The hyperfine ground state of an organic radical with 9 nuclei

A spin 1/2, S₁, has H = Σ A S₁·I (model values, MHz) with 4 × ²H (I = 1, A = 12), 1 × ¹H (I = 1/2, A = 5) and 4 × ¹⁴N (I = 1, A = −10). Bound the lowest energy E₀.

Bounds are rounded outwards (lower ones down, upper ones up), term by term in the sums for δ. Errors come from the printed bounds.

E₀ is at least the sum of the minima of H's parts, and for spins a ≤ b a dot product lies between −a(b+1) and ab. Nucleus by nucleus, E₀ ≥ −4×12×(1/2)×(1 + 1) − 5×(1/2)×(1/2 + 1) − 4×10×(1/2)×1 = −71.75.

Call the groups' total spins S₂ to S₄. A star of bonds has no sign problem, so by Perron–Frobenius the ground state has each at its largest size, K = 4×1 = 4 for S₂, 1/2 for S₃ and 4×1 = 4 for S₄. Lieb–Mattis gives its total spin, S = |4 + 1/2 − 4 − 1/2| = 0. The collinear state gives E₀ ≤ −(1/2)×(12×4 + 5×1/2 + 10×4) = −45.25, and group by group E₀ ≥ −12×(1/2)×(4 + 1) − 5×(1/2)×(1/2 + 1) − 10×(1/2)×4 = −53.75.

Slice the couplings into nested layers, each with one coupling to a sum of spins S(…):
  7 S₁·S₂ ≥ −7×(1/2)×(4 + 1) = −17.5
  5 S₁·S(2,3) ≥ −5×(1/2)×(9/2 + 1) = −13.75
  −10 S₁·S₄ ≥ −10×(1/2)×4 = −20
So E₀ ≥ −51.25.

The negative couplings give at least −20, and the positive ones can be treated better. For spin 1/2 and A > 0 the ground state has every group up and the central spin down, mixed with single flip-flops. Its energy is −ΣAK/2 − δ, where the secular equation reads δ = Σ A²K/(2ΣAK + 2δ − A). Here 2ΣAK = 101 and A²K = 12²×4 = 576, 5²×1/2 = 12.5. The right side falls with δ, so upper and lower bounds alternate, starting from half the largest A:
  δ ≤ 6 gives δ ≥ 576/101 + 12.5/108 ≥ 5.702 + 0.115 = 5.817
  δ ≥ 5.817 gives δ ≤ 576/100.634 + 12.5/107.634 ≤ 5.724 + 0.117 = 5.841
So E₀ ≥ −20 − (101/4 + 5.841) = −51.091.

From above, couple spins of sizes a and b to c (a ⊗ b → c), step by step. In a coupled state Sᵢ acts as gᵢS(X) (projection theorem), with g = 1 at first. Joining X to Y adds the energy G times the product S(X)·S(Y), where G = Σ A gᵢgⱼ over the bonds between them:
  Align S(1,4) to 9/2: g = 1/9 for spin 1/2 and 8/9 for spin 4, inner bonds −10×2 = −20.
  Align S(2,3) to 9/2: g = 1/9 for spin 1/2 and 8/9 for spin 4.
  S(1,4) with S(2,3), 9/2 ⊗ 9/2 → 0: product (0 − 24.75 − 24.75)/2 = −24.75, G = 12×(1/9)×(8/9) + 5×(1/9)×(1/9) = 101/81, energy −1111/36.
So E₀ ≤ −20 − 1111/36 = −1831/36, with S = 0.

Diagonalizing 34 states certifies −50.985 ≤ E₀ ≤ −50.984 MHz. Measured from the upper end, and relative to the 5.734 that it gains below the collinear state, the errors are 362% for nuclei, 48% for groups, 4.6% for layers, 1.9% for δ and 2.1% for the coupled state.